Ground-state bootstrap of four capacitively coupled Josephson junctions

Superconducting islands 1, 2, 3 and 4 and the ground, 0, are joined by the junctions 1–3, 1–4, 2–3 (area 2) and 4–0. A junction of the default area, 1, has capacitance C and Josephson energy 1, in units of e²/2C. A further capacitance C joins each of 1–0, 2–0, 3–0 and 4–0. H = 4nᵀc⁻¹n + V, where c is the capacitance matrix in units of C, nⱼ = −i ∂/∂φⱼ counts Cooper pairs, with no cut-off, and
  V = −cos φ₄ − cos(φ₁ − φ₄) − cos(φ₁ − φ₃) − 2 cos(φ₂ − φ₃).
Bound the ground energy E₀ on both sides.

Bounds, including derived ones, are rounded outwards (lower ones down, upper ones up). Gaps and growth factors come from the printed numbers.

Here c = [3, 0, −1, −1; 0, 3, −2, 0; −1, −2, 4, 0; −1, 0, 0, 3], so the charging energy is (96n₁² + 48n₁n₂ + 72n₁n₃ + 64n₁n₄ + 116n₂² + 128n₂n₃ + 16n₂n₄ + 96n₃² + 24n₃n₄ + 84n₄²)/55. The ground state is invariant under (φ₁, φ₂, φ₃, φ₄) → (−φ₁, −φ₂, −φ₃, −φ₄). For an angle θ, write i[H, θ] = 2κm with [θ, m] = i, and V′ = i[m, V]. The stationarity of m sin tθ is the recursion 2κt⟨m cos tθ m⟩ = ⟨V′ sin tθ⟩ − ½κt³⟨cos tθ⟩. For instance, at t = 1:
  θ = φ₁ − φ₄: κ = 116/55, m = (16n₁ + 4n₂ + 6n₃ − 13n₄)/29, V′ = (−13 sin φ₄ + 29 sin(φ₁ − φ₄) + 10 sin(φ₁ − φ₃) − 4 sin(φ₂ − φ₃))/29
    ⟨m cos θ m⟩ = (1595 + 715⟨cos φ₁⟩ − 3364⟨cos(φ₁ − φ₄)⟩ + 550⟨cos(φ₃ − φ₄)⟩ − 715⟨cos(φ₁ − 2φ₄)⟩ − 1595⟨cos(2φ₁ − 2φ₄)⟩ − 550⟨cos(2φ₁ − φ₃ − φ₄)⟩ + 220⟨cos(φ₁ + φ₂ − φ₃ − φ₄)⟩ − 220⟨cos(φ₁ − φ₂ + φ₃ − φ₄)⟩)/13456
  θ = φ₁ − φ₃: κ = 24/11, m = (3n₁ − 2n₂ − 3n₃ + n₄)/6, V′ = (sin φ₄ + 2 sin(φ₁ − φ₄) + 6 sin(φ₁ − φ₃) + 2 sin(φ₂ − φ₃))/6
    ⟨m cos θ m⟩ = (66 − 144⟨cos(φ₁ − φ₃)⟩ + 22⟨cos(φ₁ − φ₂)⟩ + 22⟨cos(φ₃ − φ₄)⟩ − 11⟨cos(φ₁ − φ₃ + φ₄)⟩ + 11⟨cos(φ₁ − φ₃ − φ₄)⟩ − 22⟨cos(2φ₁ − φ₃ − φ₄)⟩ − 66⟨cos(2φ₁ − 2φ₃)⟩ − 22⟨cos(φ₁ + φ₂ − 2φ₃)⟩)/576

For a real periodic F, H is the local energy ε = (H exp F)/exp F plus a positive form in the operators ∂ⱼ − ∂ⱼF. Take
  F = 0.4 cos φ₄ + 0.3 cos(φ₁ − φ₄) + 0.3 cos(φ₁ − φ₃) + 0.7 cos(φ₂ − φ₃)
  ∂₁F = −0.3 sin(φ₁ − φ₄) − 0.3 sin(φ₁ − φ₃)
  ∂₂F = −0.7 sin(φ₂ − φ₃)
  ∂₃F = 0.3 sin(φ₁ − φ₃) + 0.7 sin(φ₂ − φ₃)
  ∂₄F = −0.4 sin φ₄ + 0.3 sin(φ₁ − φ₄)
  ε = (−1896 − 312 cos φ₁ − 1070 cos φ₄ − 1010 cos(φ₁ − φ₄) − 950 cos(φ₁ − φ₃) − 210 cos(φ₁ − φ₂) − 2560 cos(φ₂ − φ₃) − 180 cos(φ₃ − φ₄) + 336 cos 2φ₄ + 312 cos(φ₁ − 2φ₄) + 120 cos(φ₁ − φ₃ + φ₄) − 120 cos(φ₁ − φ₃ − φ₄) − 56 cos(φ₂ − φ₃ + φ₄) + 56 cos(φ₂ − φ₃ − φ₄) + 261 cos(2φ₁ − 2φ₄) + 180 cos(2φ₁ − φ₃ − φ₄) + 270 cos(2φ₁ − 2φ₃) − 84 cos(φ₁ + φ₂ − φ₃ − φ₄) + 210 cos(φ₁ + φ₂ − 2φ₃) + 84 cos(φ₁ − φ₂ + φ₃ − φ₄) + 1029 cos(2φ₂ − 2φ₃))/2750
A sum of squares proves ε ≥ −2.37, so E₀ ≥ −2.37.

At level L, an operator O combines products of up to L of V's exponentials, and of up to L − 1 with one nⱼ. Every state has ⟨O†O⟩ ≥ 0, and the ground state is stationary and has ⟨O†[H, O]⟩ ≥ 0 too. The least and greatest ⟨H⟩ that they allow bound E₀, by exactly checked semidefinite duals. The gap is from the lower bound to the best trial energy, relative to the energy gained from V, −E₀ ≈ 1.62.

L | operators | lower, from ⟨O†O⟩ alone | lower | upper | gap | seconds
1 | 13 | −2.14 | −1.92 | none | 0.18 | 0.1
2 | 77 | −1.679 | −1.638 | 0.65 | 0.0093 | 40

Trial states give E₀ ≤ −0.53 (a product state) and E₀ ≤ −1.623 (all |nⱼ| ≤ 6). With constraints left out at level 2:

restriction | lower | distance from the best trial energy grows by
no exponential multiplies an nⱼ | −1.700 | ×5.1
⟨O†[H, O]⟩ ≥ 0 only at level 1, stationarity kept | −1.673 | ×3.3
no new operator uses φ₁ − φ₃ | −1.686 | ×4.2

The constraints bound other means too. The last two columns are uncertified.

mean of | certified at level 2, with ⟨H⟩ ≤ the trial energy | an optimum of ⟨O†O⟩ ≥ 0 at level 1 | product state
cos(φ₁ − φ₃) | [0.37, 0.48] | 0.53 | 0.27
cos(φ₁ − φ₄) | [0.39, 0.51] | 0.54 | 0.30
cos(φ₂ − φ₃) | [0.646, 0.701] | 0.70 | 0.23
cos φ₄ | [0.47, 0.59] | 0.60 | 0.61

O = −sin φ₄ − 0.4 sin(φ₁ − φ₄) + 0.2 sin(φ₁ − φ₃) − 0.1 sin(φ₂ − φ₃) has zero mean, ⟨O[H, O]⟩ ≤ 0.87 and ⟨O²⟩ ≥ 0.422, so E₁ − E₀ ≤ 2.062 (diagonalization gives 1.171). Second-order perturbation theory gives −2.103, which is provably too low. The harmonic approximation min V + ½Σω, with min V ≈ −5 and ω ≈ 0.94, 2.07, 2.44, 2.57, gives −0.99, which is provably too high.